Casimir bounds for Cu₈Mn₄ as a trivalent cage of 2 triangles, 4 quadrilaterals and 2 heptagons

Sites 1, 3, 4, 5, 8, 9, 11, 12 are Cu²⁺ (s = 1/2); sites 2, 6, 7, 10 are Mn²⁺ (s = 5/2). H = Σ J Sᵢ·Sⱼ over 18 bonds (model values, cm⁻¹):
J = 40 on 1–3, 1–11, 3–4, 4–5, 5–8, 8–9, 9–12, 11–12
J = 20 on 1–2, 2–3, 4–6, 5–6, 7–8, 7–12, 9–10, 10–11
J = 6 on 2–10, 6–7
Bound E₀, the lowest of its 331,776 energies, by splitting H into solvable pieces.

Bounds, including those in the coupled state's steps, are rounded outwards (lower ones down, upper ones up). Gaps, the slack and its shares come from the printed numbers.

If H is a sum of pieces, E₀ is at least the sum of their lowest eigenvalues. S(A) sums the spins on the sites A, so S(A)² = Σ s(s+1) + 2Σ Sᵢ·Sⱼ. Two such spins of sizes a and b, coupled to c (written a ⊗ b → c), have S(A)·S(B) = [c(c+1) − a(a+1) − b(b+1)]/2. Images are under (1 5)(2 6)(3 4)(7 10)(8 11)(9 12).

Minimizing each bond, E₀ ≥ −8×20×(1/2)×(5/2 + 1) − 8×40×(1/2)×(1/2 + 1) − 2×6×(5/2)×(5/2 + 1) = −625. That would need S₁·S(2,3,11) = −1.75 − 2×0.75 = −3.25, below its minimum −2.25.

A star is a site with some of its neighbours. A linear program shares the couplings among stars:
  20 S₁·S(2,3,11) ≥ −20×(1/2)×(7/2 + 1) = −45; likewise S₅·S(4,6,8)
  20 S₃·S(1,2,4) ≥ −20×(1/2)×(7/2 + 1) = −45; likewise S₄·S(3,5,6)
  20 S₈·S(5,7,9) ≥ −20×(1/2)×(7/2 + 1) = −45; likewise S₁₁·S(1,10,12)
  20 S₉·S(8,10,12) ≥ −20×(1/2)×(7/2 + 1) = −45; likewise S₁₂·S(7,9,11)
  6 S₂·S₁₀ ≥ −6×(5/2)×(5/2 + 1) = −52.5; likewise S₆·S₇
Pairs in several pieces get their full J: 2×20 = 40 on 1–3, 1–11, 3–4, 8–9, 9–12 (and pairs equivalent by symmetry). So E₀ ≥ −2×45 − 2×45 − 2×45 − 2×45 − 2×52.5 = −465. Triangles such as S(1,2,3)² gain nothing. Bicliques such as S(1,10)·S(2,11) gain nothing.

S(A)², S(B)² and S(A)·S(B) commute, so mixed pieces are solvable too, bonded or not:
  (40/3) S(1,3)·S(2,4,11) + (80/3) S(1,3)² is least at 1 ⊗ 7/2 → 5/2: (40/3)×(−9/2) + (80/3)×2 = −20/3 [2 images]
  −(40/3) S(1,5)·S(3,4) + (20/3) S(3,4)² is least at 1 ⊗ 1 → 2: −(40/3)×1 + (20/3)×2 = 0
  6 S₂·S(1,3,10) ≥ −6×(5/2)×(7/2 + 1) = −135/2; likewise S₆·S(4,5,7)
  20 S₈·S(5,7,9) ≥ −20×(1/2)×(7/2 + 1) = −45; likewise S₁₁·S(1,10,12)
  20 S₉·S(8,10,12) ≥ −20×(1/2)×(7/2 + 1) = −45; likewise S₁₂·S(7,9,11)
  (2/3) S₁·S₂ ≥ −(2/3)×(1/2)×(5/2 + 1) = −7/6; likewise S₅·S₆
  (20/3) S₁·S₁₁ ≥ −(20/3)×(1/2)×(1/2 + 1) = −5; likewise S₅·S₈
  (2/3) S₂·S₃ ≥ −(2/3)×(1/2)×(5/2 + 1) = −7/6; likewise S₄·S₆
  −(40/3) S₃·S₁₁ ≥ −(40/3)×(1/2)×(1/2) = −10/3; likewise S₄·S₈
Pairs in several pieces get their full J: 40/3 + 6 + 2/3 = 20 on 1–2, 2–3; 160/3 − 40/3 = 40 on 1–3; 40/3 − 40/3 = 0 on 1–4, 3–11; 20 + 40/3 + 20/3 = 40 on 1–11; 3×40/3 = 40 on 3–4; 2×20 = 40 on 8–9, 9–12 (and pairs equivalent by symmetry). Subtract the squares' s(s+1) terms, 120×(3/4) = 90. So E₀ ≥ −2×20/3 − 2×135/2 − 2×45 − 2×45 − 2×7/6 − 2×5 − 2×7/6 − 2×10/3 − 90 = −1319/3.

Any state's mean energy bounds E₀ from above. A collinear state with 2, 4, 5, 7, 9, 11 down frustrates 1–3, 4–5 and gives −2×37.5 − 8×25 − 6×10 + 2×10 = −315. In a coupled state Sᵢ acts as gᵢS(A) (projection theorem), with g = 1 at first. Joining A to B adds the energy K times the product S(A)·S(B), where K = Σ J gᵢgⱼ over the bonds between them:
  Align S(2,11) to 3: g = 1/6 for s = 1/2 and 5/6 for s = 5/2.
  Align S(3,6) to 3: g = 1/6 for s = 1/2 and 5/6 for s = 5/2.
  Align S(7,9) to 3: g = 1/6 for s = 1/2 and 5/6 for s = 5/2.
  S₁ with S(2,11), 1/2 ⊗ 3 → 5/2: product (8.75 − 0.75 − 12)/2 = −2, K = 20×(5/6) + 40×(1/6) = 70/3, energy −140/3; g scales by (0.75 − 2)/8.75 = −1/7 and 8/7.
  S(3,6) with S₄, 3 ⊗ 1/2 → 5/2: product (8.75 − 12 − 0.75)/2 = −2, K = 40×(1/6) + 20×(5/6) = 70/3, energy −140/3; g scales by (12 − 2)/8.75 = 8/7 and −1/7.
  S(3,4,6) with S₁₀, 5/2 ⊗ 5/2 → 5: product (30 − 8.75 − 8.75)/2 = 6.25, K = 0, energy 0; g scales by 1/2 and 1/2.
  S(1,2,11) with S(3,4,6,10), 5/2 ⊗ 5 → 5/2: product (8.75 − 8.75 − 30)/2 = −15, K = 40×(−1/7)×(2/21) + 20×(2/21)×(20/21) + 6×(1/2)×(20/21) + 20×(4/21)×(1/2) = 380/63, energy −1900/21; g scales by (8.75 − 15)/8.75 = −5/7 and 12/7.
  S(1,2,3,4,6,10,11) with S₈, 5/2 ⊗ 1/2 → 3: product (12 − 8.75 − 0.75)/2 = 1.25, K = 0, energy 0; g scales by (8.75 + 1.25)/12 = 5/6 and 1/6.
  S(1,2,3,4,6,8,10,11) with S₅, 3 ⊗ 1/2 → 5/2: product (8.75 − 12 − 0.75)/2 = −2, K = 40×(−5/49) + 20×(100/147) + 40×(1/6) = 340/21, energy −680/21; g scales by (12 − 2)/8.75 = 8/7 and −1/7.
  S(1…6,8,10,11) with S₁₂, 5/2 ⊗ 1/2 → 3: product (12 − 8.75 − 0.75)/2 = 1.25, K = 40×(−400/3087) < −5.1830, energy < −6.478; g scales by (8.75 + 1.25)/12 = 5/6 and 1/6.
  S(1…6,8,10,11,12) with S(7,9), 3 ⊗ 3 → 0: product (0 − 12 − 12)/2 = −12, K = 6×(2000/3087)×(5/6) + 20×(10/63)×(5/6) + 40×(10/63)×(1/6) + 20×(1/6)×(100/147) + 20×(1/6)×(5/6) + 40×(1/6)×(1/6) > 13.09955, energy < −157.194.
So E₀ ≤ −2×140/3 − 1900/21 − 680/21 − 6.478 − 157.194 < −379.86, with S = 0.

method | certified E₀ | relative gap to −403.51
18 bonds | ≥ −625.00 | 55%
+ 48 stars | ≥ −465.00 | 15%
+ 2 triangles | ≥ −465.00 | 15%
+ 4 bicliques | ≥ −465.00 | 15%
17 pieces as above | ≥ −439.67 | 9.0%
best mixed pieces found on pairs, ≤ 6 connected sites, stars or bicliques (0.5 s) | ≥ −425.65 | 5.5%
SDP, ⟨O†O⟩ ≥ 0 for O linear in the spins (36 moments, <0.1 s) | ≥ −635.05 | 57%
SDP, O quadratic (915 moments, 1 s) | ≥ −405.45 | 0.48%
collinear | ≤ −315.00 | 22%
coupled | ≤ −379.86 | 5.9%
matrix-product state (70 multiplets kept, S = 0, 0.7 s) | ≤ −403.51 | 0

Uncertified ⟨Sᵢ·Sⱼ⟩, averaged over images, in the matrix-product state (coupled state in brackets): −1.62 (−1.51) on 1–2, 0.20 (0.20) on 1–3, −0.36 (−0.33) on 1–11, −1.50 (−1.51) on 2–3, −7.67 (−6.81) on 2–10, −0.39 (−0.33) on 3–4, −1.54 (−1.51) on 7–8, −1.53 (−1.51) on 7–12, −0.29 (−0.24) on 8–9, −0.33 (−0.33) on 9–12. The last split's slack, −403.51 + 439.67 = 36.16, divides among its pieces by how far their means in that state (from unrounded correlations) exceed their minima:
piece | mean | minimum | share with images
−(40/3) S₃·S₁₁ | 2.2 | −10/3 | 31%
6 S₂·S(1,3,10) | −64.7 | −67.5 | 15%
(20/3) S₁·S₁₁ | −2.4 | −5 | 14%
20 S₉·S(8,10,12) | −42.9 | −45 | 12%
(40/3) S(1,3)·S(2,4,11) + (80/3) S(1,3)² | −4.6 | −20/3 | 11%
−(40/3) S(1,5)·S(3,4) + (20/3) S(3,4)² | 2.7 | 0 | 7%
20 S₈·S(5,7,9) | −43.7 | −45 | 7%
(2/3) S₂·S₃ | −1.00 | −7/6 | 1%
(2/3) S₁·S₂ | −1.08 | −7/6 | <0.5%
Rounding makes the shares total 98%.